Temple and Schur bounds for Ni₃Cu as a triangle with a dangling site

Sites 1, 2, 3 are Ni²⁺ (s = 1); site 4 is Cu²⁺ (s = 1/2). H = Σ J Sᵢ·Sⱼ over 4 bonds (model values, cm⁻¹):
J = 25 on 1–3, 3–4
J = 20 on 1–2, 2–3
Bound E(S), the lowest energy of total spin S, and find the ground state's spin.

Bounds are rounded outwards (lower ones down, upper ones up), and the squared elements w and the terms of Schur's sum are rounded up. Errors and differences come from the printed numbers.

With S(…) summing spins, H is H₀ = 20 S₁·S₂ + 25 S(1,2,4)·S₃ plus V = −5 S₂·S₃. If S(1,2) and S(1,2,4) have spins a and b, H₀ has Kambe's levels ε = 10 a(a+1) − 12.5 b(b+1) + 12.5 S(S+1) − 65. Also −5 S₂·S₃ ≥ −5×1×1 = −5.

By Weyl, a sector's nth level is at least its nth ε − 5; ρ is this bound for n = 2. Its first Kambe state has ⟨H⟩ = η ≥ E, where each bond of V adds J × projection factors × the dot product of the groups it joins. V's squared elements w to other states follow from 6j symbols, and only nonzero ones are listed. Temple gives E ≥ η − Σw/(ρ − η) if η < ρ. The Schur complement gives E ≥ L if L < ρ and Σ w/(ε − 5 − L) ≤ η − L.

S = 1/2, 4 multiplets: (a, b) = (1, 3/2) at ε = −82.5, (0, 1/2) at −65, (1, 1/2) at −45, (2, 3/2) at −42.5.
  η = −82.5 − 5×(1/3)×(−5/2) = −235/3, between −78.334 and −78.333, and ρ = −70.
  To (0, 1/2) at −65: w = 5²×4/9 < 11.12
  To (1, 1/2) at −45: w = 5²×1/18 < 1.389
  To (2, 3/2) at −42.5: w = 5²×5/36 < 3.473
  Temple: E ≥ −78.334 − 15.982/8.333 ≥ −80.26.
  Schur: L = −79.65 works, as 11.12/9.65 + 1.389/29.65 + 3.473/32.15 ≤ 1.153 + 0.047 + 0.109 = 1.309 ≤ 1.316.

S = 3/2, 5 multiplets: (a, b) = (2, 5/2) at ε = −67.5, (1, 3/2) at −45, (0, 1/2) at −27.5, (1, 1/2) at −7.5, …
  η = −67.5 − 5×(2/5)×(−7/2) = −60.5, and ρ = −50.
  To (1, 3/2) at −45: w = 5²×9/20 = 11.25
  To (2, 3/2) at −5: w = 5²×9/100 = 2.25
  Temple: E ≥ −60.5 − 13.5/10.5 ≥ −61.79.
  Schur: L = −61.53 works, as 11.25/11.53 + 2.25/51.53 ≤ 0.976 + 0.044 = 1.02 ≤ 1.03.

Diagonalization certifies −79.345 ≤ E(1/2) ≤ −79.344. Errors from that upper end, relative to η − E ≈ −78.333 + 79.344 = 1.011, with Schur and Ritz keeping the lowest Kambe states exactly:
  Weyl: ≥ −87.5 (807%)
  Temple: ≥ −80.26 (91%)
  1 state: ≥ −79.65 (30%), ≤ −78.333 (100%)
  2 states: ≥ −79.399 (5.4%), ≤ −79.12 (22%)
  3 states: ≥ −79.379 (3.5%), ≤ −79.257 (8.6%)

For other spins Weyl gives E(5/2) ≥ −10 from (2, 5/2), E(7/2) ≥ 77.5 from (2, 5/2). So S = 1/2 is lowest, by between −61.53 + 79.344 = 17.814 and −60.5 + 79.345 = 18.845 cm⁻¹.